Rydberg blockade on a 14-site patch of the kagome lattice, at detuning Δ = 4

14 atoms sit on a triangular grid of spacing 1 (dots are empty):
   .   1   .   .
 2   3   4   5   .
   6   .   7   .
 8   9  10  11  12
   .  13   .  14
A radius of 2.3 blockades 54 pairs. No such pair may be doubly excited. In units of half the Rabi frequency, H = −Σ σˣᵢ − Δk on the allowed configurations, where k counts excited atoms and Δ = 4. Bound the lowest energy E₀.

Bounds, including those on Hψ/ψ, ⟨k⟩ and the cliques' levels, are rounded outwards (lower ones down, upper ones up). Widths come from the printed bounds.

Keeping the blockade only inside the cliques {1,3,4,5,7}, {2}, {6,8,9,10,13}, {11,12,14} enlarges the space, which can only lower the energy. Each clique is then a superatom whose drive grows as √size, with lowest level −(4 + √(16 + 4×5))/2 = −5, −(4 + √(16 + 4×3))/2 > −4.646 and −(4 + √(16 + 4×1))/2 > −4.237, so E₀ ≥ −2×5 − 4.646 − 4.237 = −18.883.

Off-diagonal elements are ≤ 0, so E₀ ≥ min Hψ/ψ for any ψ > 0 (Barta). The N(k) configurations with k excitations leave at most F(k) atoms free to be excited. Take ψ = 1.06ᵏ. Then Hψ/ψ (last column) is lowest for an excited set that leaves the most free:
k | N | such a set | its free atoms | F | −k/1.06 − 4k − 1.06F ≥
0 | 1 | {} | {1…14} | 14 | −14.84
1 | 14 | {12} | {1,2,3,4,6,8,9,13} | 8 | −13.43
2 | 37 | {5,14} | {2,6,8,9} | 4 | −14.13
3 | 16 | {1,8,11} | {} | 0 | −14.84
So this ψ gives E₀ ≥ −14.84. From above, ψ = 2.8ᵏ weights the rows by N×7.84ᵏ ≈ 1, 110, 2274, 7710. The unrounded weights give ⟨k⟩ ≥ 2.752, so E₀ ≤ −(4 + 2/2.8)⟨k⟩ ≤ −12.97.

Now let ψ be any function of k. Barta gives E₀ ≥ −14.5 if every ratio r(k) = ψ(k+1)/ψ(k) has F(k)r(k) ≤ 14.5 − 4k − k/r(k−1). Rounding each down:
  r(0) = 14.5/14 → 1.035
  r(1) = (14.5 − 4 − 1/1.035)/8 → 1.191
  r(2) = (14.5 − 8 − 2/1.191)/4 → 1.205
and finally 14.5 − 12 − 3/1.205 ≈ 0.010 ≥ 0. This is a tridiagonal eigenproblem with squared off-diagonals (k+1)F(k) = 14, 16, 12. Rayleigh's upper bound replaces F(k) by its mean (k+1)N(k+1)/N(k), giving 14, 2²×37/14 ≈ 10.6, 3²×16/37 ≈ 3.89.

Or each excited atom brings its own factor:
atoms | neighbours | factor | true occupation ≈
12, 14 | 12: {5,7,10,11,14} | 1.38 | 0.43
1, 8 | 1: {2…7} | 1.37 | 0.41
2 | 2: {1,3,4,6,8,9} | 0.98 | 0.11
5, 13 | 5: {1,3,4,7,10,11,12} | 1.37 | 0.25
11 | 11: {4,5,7,9,10,12,13,14} | 0.98 | 0.03
3, 6 | 3: {1,2,4…10} | 0.98 | 0.04
4, 9 | 4: {1,2,3,5,6,7,9,10,11} | 0.98 | 0.14
7, 10 | 7: {1,3,4,5,6,9…14} | 0.18 | 0.0003
Of the 68 configurations, none is worse than the first of these three:
  {2,7} excited, none free: −8 − 1/0.98 − 1/0.18 ≥ −14.576
  {2,5,13} excited, none free: −12 − 1/0.98 − 2/1.37 ≥ −14.481
  {1,8,11} excited, none free: −12 − 2/1.37 − 1/0.98 ≥ −14.481
So E₀ ≥ −14.576, against −14.84 with one factor.

Barta's and Rayleigh's bounds, each optimized separately, with parameters counted after symmetry and widths relative to the 1.5434 that driving provably gains below −12:
  ψ(k), from the two tridiagonal eigenvalues (3 parameters): [−14.4930, −13.0461], 94%
  a factor per excited atom (8 parameters): [−14.4782, −13.4060], 69%
  × a function of k (10 parameters): [−14.0471, −13.4172], 41%
  × a factor per free atom (18 parameters): [−13.6048, −13.5369], 4.4%
  × pair factors at distance 2 in the blockade graph (31 parameters): [−13.5586, −13.5419], 1.1%
  eigenvector (all 68 configurations): [−13.5435, −13.5434]

Eigenvectors also give E₀ ≥ −12.8786 at Δ = 3.75 and −14.2164 at 4.25. By concavity in Δ, the ground state's ⟨k⟩ lies between 4(13.5434 − 12.8786) = 2.6592 and 4(14.2164 − 13.5434) = 2.692. So a measurement finds one of the 16 maximum independent sets with probability ≥ ⟨k⟩ − 2 ≥ 0.6592 (numerically 0.71).